The scattering parameter of the finite-range potential 1/r + 1 in four dimensions, ℓ = 0, bounded by its Born series

In the continuum in four dimensions, H = −∇² + g v(r) (ħ = 1, mass ½), with v(r) = 1/r + 1 for r < 1 and v = 0 beyond. At zero energy and ℓ = 0 the radial function R approaches 1 − a/r². How tightly do N Born terms confine a at g = −1.3 and g = 25, and what changes with ℓ = 1?

Bounds are rounded outwards (lower ones down, upper ones up), as is the limit on the eigenvalues x, but coefficients in formulas go to the nearest. Percentages, except shares of μ, come from the printed numbers.

Expand R = Σ(−g)ⁿfₙ from the free solution f₀ = 1. Later orders are bounded and solve −fₙ₊₁″ − 3fₙ₊₁′/r = v fₙ with fₙ₊₁′(1) = −2fₙ₊₁(1). Then a = m₀g − m₁g² + m₂g³ − …, with mₙ = fₙ₊₁(1).

v f₀ = 1/r + 1
f₁ = 3/4 − r/3 − r²/8
m₀ = 7/24 ≈ 0.2916667
v f₁ = 3/(4r) + 5/12 − 11r/24 − r²/8
f₂ = 223/576 − r/4 − 5r²/96 + 11r³/360 + r⁴/192
m₁ = 29/240 ≈ 0.1208333
v f₂ = 223/(576r) + 79/576 − 29r/96 − 31r²/1440 + 103r³/2880 + r⁴/192
f₃ = 10301/57600 − 223r/1728 − 79r²/4608 + 29r³/1440 + 31r⁴/34560 − 103r⁵/100800 − r⁶/9216
m₂ = 50849/967680 ≈ 0.05254733
v f₃ = 10301/(57600r) + 8603/172800 − 2021r/13824 + 23r²/7680 + 727r³/34560 − 151r⁴/1209600 − 1823r⁵/1612800 − r⁶/9216
f₄ = 43286521/541900800 − 10301r/172800 − 8603r²/1382400 + 2021r³/207360 − 23r⁴/184320 − 727r⁵/1209600 + 151r⁶/58060800 + 1823r⁷/101606400 + r⁸/737280
m₃ = 134039/5806080 ≈ 0.02308597
m₄ ≈ 0.01016717, m₅ ≈ 0.004480380, m₆ ≈ 0.001974679

These are moments of a positive measure μ on the eigenvalues x of the Birman–Schwinger kernel K = √v (−∇²)⁻¹ √v, and a = ∫ g dμ/(1 + gx). Here Tr K = 3/4 = 0.75 and Tr K² = 61/288 ≈ 0.21181, which exceeds each x², so 0 < x < 1/2.1. For g > −2.1, Jensen's inequality for dμ shows that (7g/24)/(1 + 29g/70) is below a for repulsion and above it for attraction. For x dμ it gives a ≤ 7g/24 − (29g²/240)/(1 + 50849g/116928). For (1 − 2.1x)dμ, whose mean is (m₁ − 2.1m₂)/(m₀ − 2.1m₁) = 4831/17472, it gives a ≥ (4732g/52335)/(1 + 4831g/17472) + (84259g/418680)/(1 + 10g/21). With m₀m₂ − m₁² = 12037/16588800, m₀m₃ − m₁m₂ = 133751/348364800 and m₁m₃ − m₂² ≈ 0.000028333, the two-point Gauss rule sharpens the first formula to (7g/24 + 0.0334952g²)/(1 + 133751g/252777 + 0.0390473g²). Decimals are shown rounded, while these formulas, the Born sums and the bounds use unrounded ones. The tables use such rules for N moments, fixing nodes at the ends of the range as needed (Radau, Lobatto), and gaps are relative to a as found by direct integration.

At g = −1.3 the sector has no bound state, since 1.3 < 2.1:
N | Born sum | lower | upper | gap
1 | −0.3792 | −0.996 | −0.379 | 72%
2 | −0.5834 | −0.916 | −0.821 | 11%
3 | −0.6988 | −0.871 | −0.8489 | 2.6%
4 | −0.7648 | −0.8572 | −0.85304 | 0.49%
5 | −0.8025 | −0.85330 | −0.8531452 | 0.018%
6 | −0.8241 | −0.8531587 | −0.853150641 | 0.00094%
Direct integration (uncertified) gives −0.853150726, so the four-term sum misses by 10% and the Gauss rule by 0.013%.

At g = 25 the series diverges, its radius being below m₀/m₁ ≈ 2.414:
N | Born sum | lower | upper | gap
1 | 7.292 | 0.565 | 7.30 | 907%
2 | −68.23 | 0.642 | 1.440 | 107%
3 | 752.8 | 0.675 | 0.931 | 34%
4 | −8265 | 0.730 | 0.875 | 20%
5 | 91020 | 0.732 | 0.7518 | 2.7%
6 | −1003000 | 0.74169 | 0.7503 | 1.2%
7 | 1.105×10⁷ | 0.74180 | 0.74295 | 0.15%
Direct integration (uncertified) gives 0.74257, so the upper bound has 91% of the slack at N = 4. The hard sphere's a ≤ 1 beats the upper bound up to N = 2.

With ℓ = 1, R approaches r − a/r³, R/r = Σ(−g)ⁿfₙ, f₀ = 1 and −fₙ₊₁″ − 5fₙ₊₁′/r = v fₙ with fₙ₊₁′(1) = −4fₙ₊₁(1):
v f₀ = 1/r + 1
f₁ = 3/8 − r/5 − r²/12
m₀ = 11/120 ≈ 0.09166667
v f₁ = 3/(8r) + 7/40 − 17r/60 − r²/12
f₂ = 25/288 − 3r/40 − 7r²/480 + 17r³/1260 + r⁴/384
m₁ = 179/13440 ≈ 0.01331845
v f₂ = 25/(288r) + 17/1440 − 43r/480 − 11r²/10080 + 649r³/40320 + r⁴/384
f₃ = 2967/179200 − 5r/288 − 17r²/17280 + 43r³/10080 + 11r⁴/322560 − 649r⁵/1814400 − r⁶/23040
m₂ = 383/181440 ≈ 0.002110891
m₃ ≈ 0.0003430615
Now Tr K = 3/8 = 0.375 and Tr K² = 19/576 ≈ 0.032986, so 0 < x < 1/5.5. For g > −5.5, (8019g/213248)/(1 + 248g/2673) + 0.0540626g/(1 + 2g/11) ≤ a ≤ 11g/120 − (179g²/13440)/(1 + 766g/4833). At g = −1.3 that is −0.147626 ≤ a ≤ −0.147515, around the integrated −0.14755777, a gap of 0.075% instead of 2.6%. The Gauss rule (11g/120 + 0.00564099g²)/(1 + 0.206830g + 0.00702292g²) gives a ≤ −0.14755714. Numerically, the largest x is 1/6.074 instead of 1/2.269, and its share of μ 83% instead of 92%.